Density-matrix conditions for 1,4-dioxin in the Hubbard model

The molecule is C₄H₄O₂, with the SMILES C1=COC=CO1. Its six heavy atoms, numbered in that order, have one π orbital each, and the six bonds are 1–2–3–4–5–6 and 1–6. The Hamiltonian is H = −t Σ hᵢⱼ + Σ εᵢnᵢ + U Σ nᵢ↑nᵢ↓, where hᵢⱼ = Σσ (c†ᵢσ cⱼσ + h.c.) hops along a bond. Here t = 1 and U = 8, so energies are in units of t. The site energy εᵢ is −6 on oxygens 3 and 6, and 0 elsewhere.

We bound E₀, the lowest energy of this finite lattice model with eight π electrons and any spin, by minimizing ⟨H⟩ under conditions that every two-electron density matrix obeys. The dual solutions are verified in interval arithmetic.

Bounds are rounded outwards (lower ones down, upper ones up). Gaps, gains and their percentages come from the printed numbers, and those marked ≤ are rounded up.

The Hückel levels are −6.372, −6.275, −1, −0.628, 1 and 1.275, so eight free electrons close a shell below a gap of 1.628. The best determinant found, which breaks spin symmetry with |n↑ − n↓| up to 0.94, gives E₀ ≤ −9.1498 and a numerical eigenvector of spin 0 over 225 determinants gives E₀ ≤ −9.5909, a correlation energy of 0.4411.

Averaged over spin rotations and the four permutations of the atoms that preserve H, the one- and two-electron density matrices have 117 distinct entries, which fix ⟨H⟩ and are tied by ⟨Σnᵢ⟩ = 8 and ⟨c†c(Σnᵢ − 8)⟩ = 0. Condition D asks for ⟨A†A⟩ ≥ 0 for every combination A of products cc, which gives blocks of 21 singlet and 15 triplet pairs. Alone, it lets all 28 electron pairs take the ground state of two electrons with the one-body terms divided by 7. That energy is at least −1.8071 for a singlet and −1.8068 for a triplet, so E₀ ≥ 28×(−1.8071) = −50.5988. This puts 4.14 electrons in one orbital.

Q does the same for c†c†, and G for c†c less a constant, with 36 charge and 36 spin operators. T1 and T2 ask for ⟨A†A + AA†⟩ ≥ 0 with A made of ccc or of c†cc, in which three-electron terms cancel; T2 has 216 spin-½ and 90 spin-3/2 operators. Symmetry splits the blocks further.

conditions | largest block | seconds | E₀ ≥ | gap/correlation energy
DQ | 8 | 0.1 | −10.246 | 149%
DG | 10 | 0.2 | −10.050 | 104%
DQG | 10 | 0.2 | −9.5992 | 1.9%
DQG + T1 | 18 | 0.4 | −9.5918 | 0.20%
DQG + T2 terms within a bond | 11 | 0.3 | −9.5992 | 1.9%
DQG + T2 terms on any two atoms | 26 | 0.3 | −9.5926 | 0.39%
DQG + T1 + T2 | 56 | 1.5 | −9.5912 | 0.068%

The optima found violate the missing conditions by these lowest eigenvalues, for A with a unit vector of coefficients over distinct products of spin orbitals.

optimum | Q (singlet, triplet) | G (charge, spin) | T1 (spin ½, 3/2) | T2 (spin ½, 3/2)
D | −3.0, −3.0 | −12, −12 | −3.0, −3.0 | −12, −12
DQ | imposed | −0.37, −0.37 | −0.19, −0.18 | −0.45, −0.37
DG | −0.16, −0.050 | imposed | −0.12, −0.034 | −0.15, −0.096
DQG | imposed | imposed | −0.019, −0.014 | −0.027, −0.027
DQG + T1 | imposed | imposed | imposed | −0.00072, −0.00016

A most violated T2 operator at the DQG optimum has 0%, 70% and 30% of its weight on one, two and three atoms. Of the 0.0080 that T1 and T2 gain together, T1 alone brings 93% and T2 within bonds 0%. Taking one block out of DQG lowers its unrounded bound by 0.383 for Q's singlets, 0.013 for G's spin block, 0.003 for D's singlets and 0.003 for G's charge block, and by under 0.001 for D's triplets or Q's triplets. Some of the uncertified optimal moments compare with the symmetry-averaged trial state's as follows.

moment | DQ | DQG | all five | trial state
⟨n₁⟩ | 1.027 | 1.026 | 1.025 | 1.025
⟨n₃⟩ | 1.946 | 1.948 | 1.950 | 1.950
⟨n₁↑n₁↓⟩ | 0.051 | 0.052 | 0.051 | 0.051
⟨n₃↑n₃↓⟩ | 0.946 | 0.948 | 0.950 | 0.950
⟨h₁₂⟩ | 1.215 | 0.886 | 0.893 | 0.893
⟨h₁₆⟩ | 0.312 | 0.319 | 0.310 | 0.310
⟨S₁·S₂⟩ | −1.188 | −0.667 | −0.673 | −0.673
⟨S₁·S₆⟩ | −0.007 | −0.005 | −0.003 | −0.003
natural occupation 3 | 1.631 | 1.494 | 1.482 | 1.482
natural occupation 4 | 1.631 | 1.424 | 1.442 | 1.442
natural occupation 5 | 0.371 | 0.588 | 0.566 | 0.566
natural occupation 6 | 0.369 | 0.495 | 0.510 | 0.510

As the electron number N varies, the first three rungs give these lower bounds.

N | best determinant | trial spin | E₀ ≤ | DQ | DG | DQG | last gap/correlation energy
6 | −14.286 | 0 | −15.131 | −16.663 | −15.996 | −15.470 | 40%
7 | −11.732 | 1/2 | −12.482 | −13.744 | −14.142 | −12.821 | 45%
8 | −9.1498 | 0 | −9.5909 | −10.246 | −10.050 | −9.5992 | 1.9%
9 | −1.725 | 1/2 | −2.059 | −2.559 | −4.286 | −2.279 | 66%
10 | 5.71174 | 0 | 5.67912 | 5.67911 | 3.182 | 5.67911 | ≤0.04%